Exact dimer ground states of a spin-½ chain with one dimer per cell

Each cell n ∈ ℤ has spins aₙ and bₙ of length ½ (ħ = 1), in that order. With Tₙ = aₙ + bₙ,

H = D + λV, D = Σₙ 0.5 Tₙ², V = Σₙ [aₙ·Tₙ₊₁ − aₙ₊₁·Tₙ].

Singlets on these dimers have energy 0. Bracket the range −λ₋ ≤ λ ≤ λ₊ in which no state is lower.

Bounds are rounded outwards (lower ones down, upper ones up). Percentages come from the printed bounds.

If C is a spin, or a sum of spins, outside a dimer of total spin T, and has length at most ℓ, then −r T²/2 ≤ C·T ≤ ℓ T²/2, with r = 1 for ℓ = ½ and ℓ + 1 otherwise, the triplet being the worst case. H ≥ 0 as long as each dimer's term in D pays for its terms in λV.

For λ > 0, the terms of V, grouped by dimer, obey aₙ₋₁·Tₙ − aₙ₊₁·Tₙ ≥ −(1 + 1/2) Tₙ²/2, so λ₊ ≥ 2/3. H is also the sum of the translates of

0.125 T₁² + 0.25 T₂² + 0.125 T₃² + λ[0.5 a₁·T₂ + 0.5 a₂·T₃ − 0.5 a₂·T₁ − 0.5 a₃·T₂],

which on a₁…b₃ first turns negative at |λ| = 0.8660 for total spin 0, 0.7522 for 1 and 1.7321 for 2 (and no sooner for any other), so λ₊ ≥ 0.752.

Any state with ⟨λV⟩ < 0 wins once |λ| > ⟨D⟩/|⟨V⟩|. Trial states that gained little or nothing are left out. As a product state that repeats every cell, couple a₁ with b₂ to a singlet, so that ⟨a₁·b₂⟩ = −3/4. Per cell this has ⟨D⟩ = 3/4 and ⟨V⟩ = −3/4, so λ₊ ≤ 1. The best state of a finite run, with singlets elsewhere, gives λ₊ ≤ 0.9335 on a₁…b₄ (total spin 1), 0.8860 on a₁…b₅ (1) and 0.8606 on a₁…b₆ (1). Matrix-product states of bond dimension χ give λ₊ ≤ 0.56649/0.67585 ≤ 0.8382 (χ = 4), 0.51740/0.64787 ≤ 0.7987 (χ = 8) and 0.46188/0.58160 ≤ 0.7942 (χ = 16). The shares printed above for a₁…b₃ are rounded, so its optimized bound below is higher. Sharing each term among its copies in a cluster, equally or optimally, gives these lower bounds on λ₊:

best cluster tried of each length | equal shares | optimized | short of 0.7942 by | time
a₁…b₂ | 0.707 | 0.707 | 11% | 0.02 s
a₁…a₃ | 0.650 | 0.716 | 9.8% | 0.02 s
a₁…b₃ | 0.694 | 0.753 | 5.2% | 0.03 s
a₁…a₄ | 0.693 | 0.760 | 4.3% | 0.03 s
a₁…b₄ | 0.700 | 0.773 | 2.7% | 0.04 s
a₁…a₅ | 0.715 | 0.776 | 2.3% | 0.07 s
a₁…b₅ | 0.708 | 0.782 | 1.5% | 0.2 s
a₁…a₆ | 0.729 | 0.783 | 1.4% | 0.8 s
a₁…b₆ | 0.717 | 0.7867 | 0.94% | 4 s

So 0.7867 ≤ λ₊ ≤ 0.7942. The lower bound comes from the row a₁…b₆, and the upper from the state with χ = 16, by separate certificates that are not printed.

For λ < 0, the terms of −V, grouped by dimer, obey aₙ₊₁·Tₙ − aₙ₋₁·Tₙ ≥ −(1 + 1/2) Tₙ²/2, so λ₋ ≥ 2/3. H is also the sum of the translates of

0.125 T₁² + 0.25 T₂² + 0.125 T₃² + λ[0.5 a₁·T₂ + 0.5 a₂·T₃ − 0.5 a₂·T₁ − 0.5 a₃·T₂],

which on a₁…b₃ first turns negative at |λ| = 0.8660 for total spin 0, 0.7522 for 1 and 1.7321 for 2 (and no sooner for any other), so λ₋ ≥ 0.752.

As a product state that repeats every cell, couple b₁ with a₂ to a singlet, so that ⟨b₁·a₂⟩ = −3/4. Per cell this has ⟨D⟩ = 3/4 and ⟨V⟩ = 3/4, so λ₋ ≤ 1. Finite runs give λ₋ ≤ 0.9335 on a₁…b₄ (total spin 1), 0.8860 on a₁…b₅ (1) and 0.8606 on a₁…b₆ (1). Matrix-product states give λ₋ ≤ 0.57542/0.68121 ≤ 0.8448 (χ = 4), 0.52217/0.65275 ≤ 0.8 (χ = 8) and 0.46133/0.58095 ≤ 0.7941 (χ = 16). The shares printed above for a₁…b₃ are rounded, so its optimized bound below is higher. Clusters give these lower bounds on λ₋:

best cluster tried of each length | equal shares | optimized | short of 0.7941 by | time
a₁…b₂ | 0.707 | 0.707 | 11% | 0.01 s
a₁…a₃ | 0.595 | 0.732 | 7.8% | 0.01 s
a₁…b₃ | 0.694 | 0.753 | 5.2% | 0.02 s
a₁…a₄ | 0.6339 | 0.759 | 4.4% | 0.02 s
a₁…b₄ | 0.700 | 0.773 | 2.7% | 0.03 s
a₁…a₅ | 0.655 | 0.774 | 2.5% | 0.08 s
a₁…b₅ | 0.708 | 0.782 | 1.5% | 0.2 s
a₁…a₆ | 0.669 | 0.782 | 1.5% | 0.7 s
a₁…b₆ | 0.717 | 0.7867 | 0.93% | 4 s

So 0.7867 ≤ λ₋ ≤ 0.7941. The lower bound comes from the row a₁…b₆, and the upper from the state with χ = 16, by separate certificates that are not printed.